Ising model on the square lattice, with J₁, J₂ and J₃

The infinite square lattice consists of the integer points (x, y), with metric R² = x² + y². Each site has a spin σ = ±1, and H = Σ J σᵢσⱼ, counting each pair once, with couplings labelled by symmetry class.

class | R² | example | pairs per site
1 | 1 | (0,0) to (1,0) | 2
2 | 2 | (0,0) to (1,1) | 2
3 | 4 | (0,0) to (2,0) | 2

Bound the ground-state energy per site, E₀, for (J₁, J₂, J₃) = (−3, 1, 1), (4, 2, 1), (2, 1, 2) and (2, −1, 1).

With spatial averages C = ⟨σᵢσⱼ⟩, the energy per site is E = 2J₁C₁ + 2J₂C₂ + 2J₃C₃. An inequality that holds in every state of a small cluster can be averaged over all the cluster's symmetry images. That makes it a linear constraint on these moments in any configuration, periodic or not. Below, a, b, c, … are the values on a cluster's sites, in order, and brackets give the classes of their pairs. Each step adds a constraint that the last optimum violates, and minimizes E again. The steps were picked from a wider search, with the final certificate known.

For (−3, 1, 1), E = −6C₁ + 2C₂ + 2C₃. Term by term, E ≥ −10 at the moments (C₁, C₂, C₃) = (1, −1, −1).
On the straight row a (0,0), b (1,0), c (2,0) [ab, bc in class 1; ac in 3], ⟨(a−b+c)²⟩ = 3 − 4C₁ + 2C₃ ≥ 1, as the sum is odd, so L₁ = 1 − 2C₁ + C₃ ≥ 0. It was −2 at the last optimum; now linear programming gives E ≥ −6 at (1, −1, 1).
On the right triangle a (0,0), b (1,0), c (0,1) [ab, ac in 1; bc in 2], (b+c−a)² ≥ 1 gives L₂ = 1 − 2C₁ + C₂ ≥ 0. It was −2; now E ≥ −4 at (0, −1, −1).
On (0,0), (2,0), (1,1) [ac, bc in 2; ab in 3], (a+b+c)² ≥ 1 gives L₃ = 1 + 2C₂ + C₃ ≥ 0. It was −2; now E ≥ −10/3 at (1/3, −1/3, −1/3).
On the centred square a (0,−1), b (−1,0), c (0,0), d (1,0), e (0,1) [ac, bc, cd, ce in 1; ab, ad, be, de in 2; ae, bd in 3], ⟨(a+b−c+d+e)²⟩ = 5 − 8C₁ + 8C₂ + 4C₃ ≥ 1, so L₄ = 1 − 2C₁ + 2C₂ + C₃ ≥ 0. It was −2/3; now E ≥ −3 at (1/2, 0, 0).
The certificate is E + 3 = (3/2)L₁ + L₂ + (1/2)L₄, in which no term is negative. From above, a search of periodic cells suggests σ = −1 only where y ≡ 0, 1 mod 4 (4-site cell). Per cell 2 of 8, 4 of 8 and 4 of 8 pairs are antiparallel, which matches the optimum, so E₀ = −3.
Relative to the ordering energy (a uniformly random configuration’s energy minus this one’s), 3, the gap went 233%, 100%, 33%, 11%, 0, and dropping one constraint reopens it to 100% (L₁), 33% (L₂) or 11% (L₄). For general couplings the multipliers are (2J₃ − J₁ − 2J₂)/2 on L₁, −J₁ − 2J₃ on L₂ and (J₁ + 2J₂ + 2J₃)/2 on L₄. Varying J₃ alone, the proof holds for 1/2 ≤ J₃ ≤ 3/2. Below 1/2 the structure is beaten by σ = +1 everywhere, with moments (1, 1, 1). Above 3/2 it is beaten by σ = −1 only where x − y ≡ 0, 1 mod 4 (4-site cell), with moments (0, 0, −1).

For (4, 2, 1), E = 8C₁ + 4C₂ + 2C₃. With L₁ to L₄, E ≥ −10 at (−1, −1, 1).
On the sites of L₂, (a+b+c)² ≥ 1 gives L₅ = 1 + 2C₁ + C₂ ≥ 0. It was −2; now E ≥ −6 at (−1, 1, −1).
On the sites of L₁, (a+b+c)² ≥ 1 gives L₆ = 1 + 2C₁ + C₃ ≥ 0. It was −2; now E ≥ −14/3 at (−1/3, −1/3, −1/3).
On the sites of L₄, ⟨(a+b+c+d+e)²⟩ = 5 + 8C₁ + 8C₂ + 4C₃ ≥ 1, so L₇ = 1 + 2C₁ + 2C₂ + C₃ ≥ 0. It was −2/3; now E ≥ −4 at (−1/2, 0, 0).
The certificate is E + 4 = 2L₅ + L₆ + L₇. Take σ = −1 only where 2x + y ≡ 0, 1 mod 4 (4-site cell). Per cell 6 of 8, 4 of 8 and 4 of 8 pairs are antiparallel, which matches the optimum, so E₀ = −4.
Relative to the ordering energy, 4, the gap went 150%, 50%, 17%, 0, and dropping one constraint reopens it to 50% (L₅), 50% (L₆) or 17% (L₇). The simpler choice of σ = −1 only where x + y ≡ 0 mod 2 (2-site √2×√2 cell) has moments (−1, 1, 1), so the certificate's nonzero term is L₇ = 2, and it lies 2 above the lower bound.

For (2, 1, 2), E = 4C₁ + 2C₂ + 4C₃. With L₁ to L₇, E ≥ −4 at (0, 0, −1).
The certificate is E + 4 = L₆ + L₇ + 2(1 + C₃). Take σ = −1 only where x − y ≡ 0, 1 mod 4 (4-site cell). Per cell 4 of 8, 4 of 8 and 8 of 8 pairs are antiparallel, which matches the optimum, so E₀ = −4.
Relative to the ordering energy, 4, dropping one constraint reopens the gap to 50% (L₆). Dropping just L₇ costs nothing. For general couplings the multipliers are J₁ − J₂ on L₆, J₂ on L₇ and 2J₃ − J₁ on (1 + C₃). Varying J₂ alone, the proof holds for 0 ≤ J₂ ≤ 2.

For (2, −1, 1), E = 4C₁ − 2C₂ + 2C₃. With L₁ to L₇, E ≥ −4 at (−1, 1, 1).
The certificate is E + 4 = 2L₆ + 2(1 − C₂). Take σ = −1 only where x + y ≡ 0 mod 2 (2-site √2×√2 cell). Per cell 4 of 4, 0 of 4 and 0 of 4 pairs are antiparallel, which matches the optimum, so E₀ = −4.
Relative to the ordering energy, 4, dropping one constraint reopens the gap to 100% (L₆). For general couplings the multipliers are 2J₃ on L₆, 2J₁ − 4J₃ on (1 + C₁) and −2J₂ on (1 − C₂). Varying J₂ alone, the proof holds for J₂ ≤ 0. Above 0 the structure is beaten by σ = −1 only where 2x + y ≡ 0, 1 mod 4 (4-site cell), with moments (−1/2, 0, 0).

The searches whose results were kept took under 0.01 s, with candidate clusters and inequalities already listed.